How strongly can an electron–hole liquid bind?

Electrons of charge −1 and mass 1 neutralize holes of charge 1 and principal masses 1, 1 and 10, in three dimensions, with Coulomb forces, in Hartree units. Both are fermions, whose numbers of flavours (spins and valleys, electrons first) are (2, 1), (4, 4), (4, 8), (6, 1) or (6, 4). We bound e, the least energy per hole over all numbers of particles.

The ratios of lower to upper bounds come from the printed numbers, and are rounded up.

Freeze one species, and let the other, with ν flavours and density ρ, move among them. By the Lieb–Thirring inequality its kinetic energy is at least K∫ρ^(5/3), with K = 0.3(6π²/(1.456ν))^(2/3)/m, where the geometric mean mass m is 1 for electrons and 2.155 for holes. Each step is rounded to the safe side.

Baxter's inequality bounds the whole Coulomb energy by −pΣ1/Dᵢ, Dᵢ being a moving particle's distance to the nearest frozen one, and p = 3. Add and subtract μ for each moving particle. Minimizing over ρ, the well (p/r − μ)₊ around each frozen particle costs at most w/√μ, with w = (π²/2)(0.6/K)^(3/2)p³. So e ≥ −μ − w/√μ.

Flavours | (2, 1) | (4, 4) | (4, 8) | (6, 1) | (6, 4)
electrons move: K | 2.235 | 1.408 | 1.408 | 1.074 | 1.074
w | 18.54 | 37.07 | 37.07 | 55.64 | 55.64
best μ | 4.41 | 7.00 | 7.00 | 9.18 | 9.18
e ≥ | −13.3 | −21.1 | −21.1 | −27.6 | −27.6
holes move: K | 1.646 | 0.6533 | 0.4115 | 1.646 | 0.6533
w | 29.33 | 117.3 | 234.6 | 29.33 | 117.3
best μ | 5.99 | 15.1 | 24.0 | 5.99 | 15.1
e ≥ | −18.0 | −45.3 | −71.9 | −18.0 | −45.3

Thomas–Fermi theory keeps the screening. By Teller's theorem its molecules lie above their separate atoms. For an atom of charge z, any screened potential zχ(br)/r with χ(0) = 1 gives E ≥ −1.6π(0.6/K)^(3/2)z^(5/2)I/√b − z²bJ/2, with I = ∫χ^(5/2)dy/√y and J = ∫χ′²dy. The best b turns that into −cz^(7/3)/K.

χ(y) | I, a Beta function | J | c ≤
(1 − y)⁶, cut at 1 | B(1/2, 16) = 0.4466 | 36/11 | 2.291
(1 − y)⁷, cut at 1 | B(1/2, 37/2) = 0.4149 | 49/13 | 2.287
(1 + y)^(−5) | B(1/2, 12) = 0.5170 | 25/11 | 2.237
(1 + y)^(−11/2) | B(1/2, 53/4) = 0.4915 | 121/48 | 2.239

By the Lieb–Oxford inequality, exchange and correlation gain at most 1.64∫ρ^(4/3). A share x of the kinetic energy caps that at 1.64²/(4xK) for each moving particle. So e ≥ −a/(1 − x) − s/x, which at best is −(√a + √s)², with the atoms' a = 2.237/K and s = 0.6724/K. Finally, split H = (T₁ + θV) + (T₂ + (1 − θ)V) to use both kinetic energies. Bounds −A and −B go with the coupling's square, so e ≥ −θ²A − (1 − θ)²B, or −AB/(A + B) at best.

Flavours | (2, 1) | (4, 4) | (4, 8) | (6, 1) | (6, 4)
electrons move: a | 1.001 | 1.589 | 1.589 | 2.083 | 2.083
s | 0.3009 | 0.4776 | 0.4776 | 0.6261 | 0.6261
e ≥ | −2.40 | −3.81 | −3.81 | −5.00 | −5.00
holes move: a | 1.360 | 3.425 | 5.437 | 1.360 | 3.425
s | 0.4086 | 1.030 | 1.635 | 0.4086 | 1.030
e ≥ | −3.26 | −8.22 | −13.1 | −3.26 | −8.22
electrons' θ, by Teller | 0.58 | 0.68 | 0.77 | 0.39 | 0.62
e ≥, both, by Baxter | −7.65 | −14.4 | −16.4 | −10.9 | −17.2
e ≥, both, by Teller | −1.39 | −2.61 | −2.96 | −1.98 | −3.11

From above, distant excitons with a spherical 1s orbital and the direction-averaged reduced mass 10/17 give e ≤ −0.2941. Fermi seas at hole density n give tn^(2/3) − un^(1/3), or −u²/(4t) at best.

Flavours | (2, 1) | (4, 4) | (4, 8) | (6, 1) | (6, 4)
t, kinetic | 4.987 | 2.649 | 2.338 | 3.496 | 2.220
u, exchange | 1.573 | 1.112 | 1.003 | 1.346 | 1.037
e ≤, seas | −0.124 | −0.116 | −0.107 | −0.129 | −0.121
best lower/best upper | 4.73 | 8.88 | 10.1 | 6.74 | 10.6

So the matter is stable, and its binding is known to within a factor that runs from 4.73 to 10.6.